9 + 1 unequal charges on the sphere S⁵ with the Riesz repulsion 1/r²

10 classical particles lie on the unit sphere in ℝ⁶: 9 of kind A with charge q = 1 and 1 of kind B with charge q = 10. A pair at chord distance r has the energy qq′ times 1/r². Enclose the lowest total energy E₀.

Bounds are rounded outwards (lower ones down, upper ones up). Unless stated otherwise, gaps come from the printed bounds.

With t = x·y = 1 − r²/2, two unit charges have f(t) = 1/(2 − 2t). The zonal polynomials of S⁵ are P₁ = t, P₂ = (6t² − 1)/5, P₃ = (8t³ − 3t)/5, P₄ = (80t⁴ − 48t² + 3)/35, … By the addition theorem, Σ_ij z_i z_j P_k(t_ij) ≥ 0 for any weights z.

First take z = q. Then any h = Σ c_k P_k ≤ f with c₁, c₂, … ≥ 0 gives E₀ ≥ [361c₀ − 109h(1)]/2, as Σq = 19 and Σq² = 109. That is the Delsarte–Yudin problem for M = 361/109 ≈ 3.312 equal particles. If their low multipoles vanished, a particle's partners would have Σ t^j = M⟨t^j⟩ − 1, with the uniform average ⟨t^j⟩, that is −1, −0.448, … The best h of degree m touches f at the nodes t of their Gauss or Radau rule, with weights w, and proves 54.5 Σ w f. The table uses the unrounded t and w.
m | t (w) | f(t) | lower bound
1 | −0.433 (2.31) | 0.3490 | 43.97

A single h touches f at the same t for all pairs, whatever their charges. Instead give pairs of the kinds a and b their own h_ab = c_ab + Σ G_k[a, b] P_k ≤ f. If the matrices G_k are positive semidefinite, each multipole term T_k = ½ Σ_ij q_i q_j G_k[a_i, a_j] P_k(t_ij) is nonnegative, and E is a constant plus Σ_pairs qq′(f − h_ab) + Σ T_k. A certificate of degree 2, checked in interval arithmetic, is
h_AA = 0.54976 + 0.5841 P₁ + 0.2842 P₂
h_AB = 0.44948 + 0.2318 P₁ − 0.0085 P₂
The lone B has no pair of its own, and G_k[B, B] = 0.092, 0.0003. The G_k pass an exact positivity test, with determinants 6.0×10⁻⁶, 1.3×10⁻⁵. The constant is qq′c_ab for each pair, less ½q² Σ_k G_k[a, a] for each particle:
E₀ ≥ 36 × 0.54976 + 90 × 0.44948 − 4.5 × 0.8683 − 50 × 0.0923 = 51.72221.

Semidefinite programs give the best certificates. The middle columns are the dual optimum's nearest shell with at least 0.05 partners, as t (partners), and are uncertified.
degree | A around A | A around B | lower bound | seconds
1 | 0.093 (8) | −0.44 (9) | 51.091 | 0.07
2 | 0.144 (7.65) | −0.441 (9) | 51.726 | 0.1
3 | 0.147 (7.53) | −0.434 (9) | 51.786 | 0.2
6 | 0.147 (7.53) | −0.434 (9) | 51.786 | 0.3
12 | 0.147 (7.53) | −0.434 (9) | 51.786 | 0.5

The best of 800 numerical descents has its nearest pairs in these ranges (up to four in a row).
pairs | t (partners) | energy of all such pairs
A around A | 0.19 to 0.18 (6.67), −0.21 (0.67), −0.63 (0.67) | 20.60473
A around B | −0.43 to −0.44 (9) | 31.41230
So 51.786 ≤ E₀ ≤ 52.018. Relative to the correlation energy (the 31.98 saved over random positions), the gap is 25% with a single h of degree 1, and with matrices 2.9% at degree 1, 0.91% at 2, 0.73% at 3, 0.73% at 6 and 0.73% at 12.

From unrounded values, the last gap comes from T₃ (56%), T₂ (23%), f − h on AA pairs (21%) and other terms, each no larger (under 1% in all). In the degree-12 certificate, the top eigenvectors of G₁, G₂, …, times the charges, weight a B 3.91, −0.24, −1.16 times as much as an A, against the charge ratio 10.